The order of the low levels of He₃H⁵⁺ (triangle with a tail, R = 1.25 bohr)

Two electrons move in the continuum around fixed nuclei: He(1), He(2) and He(3) form an equilateral triangle of side R, and H is a distance R beyond He(3), on the line from the triangle's centre, where R = 1.25. In atomic units Ĥ = h₁ + h₂ + 1/r₁₂, with h = −∇²/2 − 2/r_He(1) − 2/r_He(2) − 2/r_He(3) − 1/r_H. Energies omit the nuclear repulsion, 2/1.25 + 3·4/1.25 + 2·2/2.415 ≈ 12.856. The point group is C2v, with He(1) at (0, 0.63, −0.64), He(2) at (0, −0.63, −0.64), He(3) at (0, 0, 0.44) and H at (0, 0, 1.69). Levels are numbered 1¹A₁, 2¹A₁, … in each sector. How much of their order can be proved?

Bounds are rounded outwards (lower ones down, upper ones up). Gaps come from the printed numbers.

The states of h below −1.13 are counted by the eigenvalues above 1 of its Birman–Schwinger kernel. Expanding that in 2024 Sturmians, with a bound on the rest, shows that eigenvalue number 30 is at most 0.975, so there are only 29: 12×a₁ + 7×b₂ + 7×b₁ + 3×a₂. Gaussian orbitals |i⟩ approximate those, and 4×a₁ + b₂ + b₁ + a₂ more allow for correlation. Bounds on their residuals prove h ≥ Σ eᵢ|i⟩⟨i| − 1.13(1 − P), where P projects on all 36. These are the main ones used below, with their radius about the centre of charge, their mean inverse distance from each kind of centre (which shows where they sit) and their e:

orbital | √⟨r²⟩ | ⟨1/r_He(1)⟩ | ⟨1/r_He(3)⟩ | ⟨1/r_H⟩ | e
1a₁ | 0.858 | 1.27 | 1.50 | 0.56 | −6.511
2a₁ | 1.07 | 1.08 | 1.63 | 0.71 | −4.978
1b₂ | 1.16 | 1.51 | 0.81 | 0.43 | −4.727
1b₁ | 1.37 | 0.78 | 0.85 | 0.50 | −3.494
3a₁ | 1.8 | 0.57 | 0.89 | 1.14 | −3.174
2b₂ | 1.7 | 0.70 | 0.80 | 0.62 | −2.761

Without repulsion a configuration has its bare energy, the sum of its e. A state with an electron outside P is only known to lie above −6.511 − 1.13 = −7.641, a ceiling on every bound from these orbitals. Bazley's projection restores part of the repulsion: by Cauchy–Schwarz, 1/r₁₂ is at least the operator that is (Q r₁₂ Q)⁻¹ on a set Q of configurations and 0 elsewhere, so that replacement lowers every level. Here Q holds all 1296 products, and the true Ĥ in the same space gives upper bounds (23 s). Each gap is relative to the level's distance below the one-electron ion at −6.504.

level | leading configuration (uncertified) | its bare energy | lower | upper | gap
1¹A₁ | (1a₁)² 98% | −6.511 − 6.511 = −13.022 | −11.977 | −11.901 | 1.4%
1³A₁ | 1a₁ 2a₁ 99% | −6.511 − 4.978 = −11.489 | −10.762 | −10.731 | 0.73%
1³B₂ | 1a₁ 1b₂ over 99% | −6.511 − 4.727 = −11.238 | −10.505 | −10.464 | 1.0%
2¹A₁ | 1a₁ 2a₁ 94% | −6.511 − 4.978 = −11.489 | −10.394 | −10.288 | 2.8%
1¹B₂ | 1a₁ 1b₂ 94% | −6.511 − 4.727 = −11.238 | −10.221 | −10.106 | 3.2%
1³B₁ | 1a₁ 1b₁ 98% | −6.511 − 3.494 = −10.005 | −9.324 | −9.290 | 1.2%
1¹B₁ | 1a₁ 1b₁ 96% | −6.511 − 3.494 = −10.005 | −9.213 | −9.139 | 2.8%
2³A₁ | 1a₁ 3a₁ 98% | −6.511 − 3.174 = −9.685 | −9.121 | −9.097 | 0.93%
3¹A₁ | (2a₁)² 66% | −4.978 − 4.978 = −9.956 | −9.099 | −9.020 | 3.1%
4¹A₁ | 1a₁ 3a₁ 72% | −6.511 − 3.174 = −9.685 | −9.023 | −8.969 | 2.2%
2³B₂ | 2a₁ 1b₂ 99% | −4.978 − 4.727 = −9.705 | −9.013 | −8.970 | 1.7%
2¹B₂ | 2a₁ 1b₂ 63% | −4.978 − 4.727 = −9.705 | −8.901 | −8.842 | 2.5%
3³B₂ | 1a₁ 2b₂ 97% | −6.511 − 2.761 = −9.272 | −8.669 | −8.636 | 1.5%

The same calculation puts every other level at −8.608 or above, so exactly 7·1 + 6·3 = 25 states lie lower, counting each level's spin and spatial degeneracy. The proved order is 1¹A₁ < 1³A₁ < 1³B₂ < 2¹A₁ < 1¹B₂ < 1³B₁ < 1¹B₁ < {2³A₁, 3¹A₁, 4¹A₁, 2³B₂} < 2¹B₂ < 3³B₂, with chains of overlapping enclosures in braces. Within braces, 2³A₁ lies below 4¹A₁ and 2³B₂; 3¹A₁ lies below 2³B₂. Repulsion puts 1³B₂ below 2¹A₁, although 1a₁ 1b₂ starts 0.251 above 1a₁ 2a₁.

Separate Temple–Lehmann bounds with correlated Gaussians narrow 1¹A₁ to [−11.9087352, −11.9086910], 1³A₁ to [−10.7334684, −10.7333995], 1³B₂ to [−10.4673062, −10.4672477] and 2¹A₁ to [−10.30066, −10.30020].

Where one configuration makes up at least half of both a triplet and a singlet of the same symmetry, the best of these enclosures test Hund's rule. The means are those of the pure configuration in each spin:

configuration | levels | ⟨r₁₂⟩ | ⟨1/r₁₂⟩ | singlet − triplet | lower level
1a₁ 2a₁ | 1³A₁, 2¹A₁ | 1.49, 1.03 | 0.760, 1.31 | [0.4327395, 0.4332684] | triplet
1a₁ 1b₂ | 1³B₂, 1¹B₂ | 1.47, 1.08 | 0.772, 1.23 | [0.2462477, 0.3613062] | triplet
1a₁ 1b₁ | 1³B₁, 1¹B₁ | 1.58, 1.39 | 0.730, 0.924 | [0.077, 0.185] | triplet
1a₁ 3a₁ | 2³A₁, 4¹A₁ | 1.94, 1.89 | 0.601, 0.740 | [0.074, 0.152] | triplet
2a₁ 1b₂ | 2³B₂, 2¹B₂ | 1.55, 1.39 | 0.734, 0.993 | [0.069, 0.171] | triplet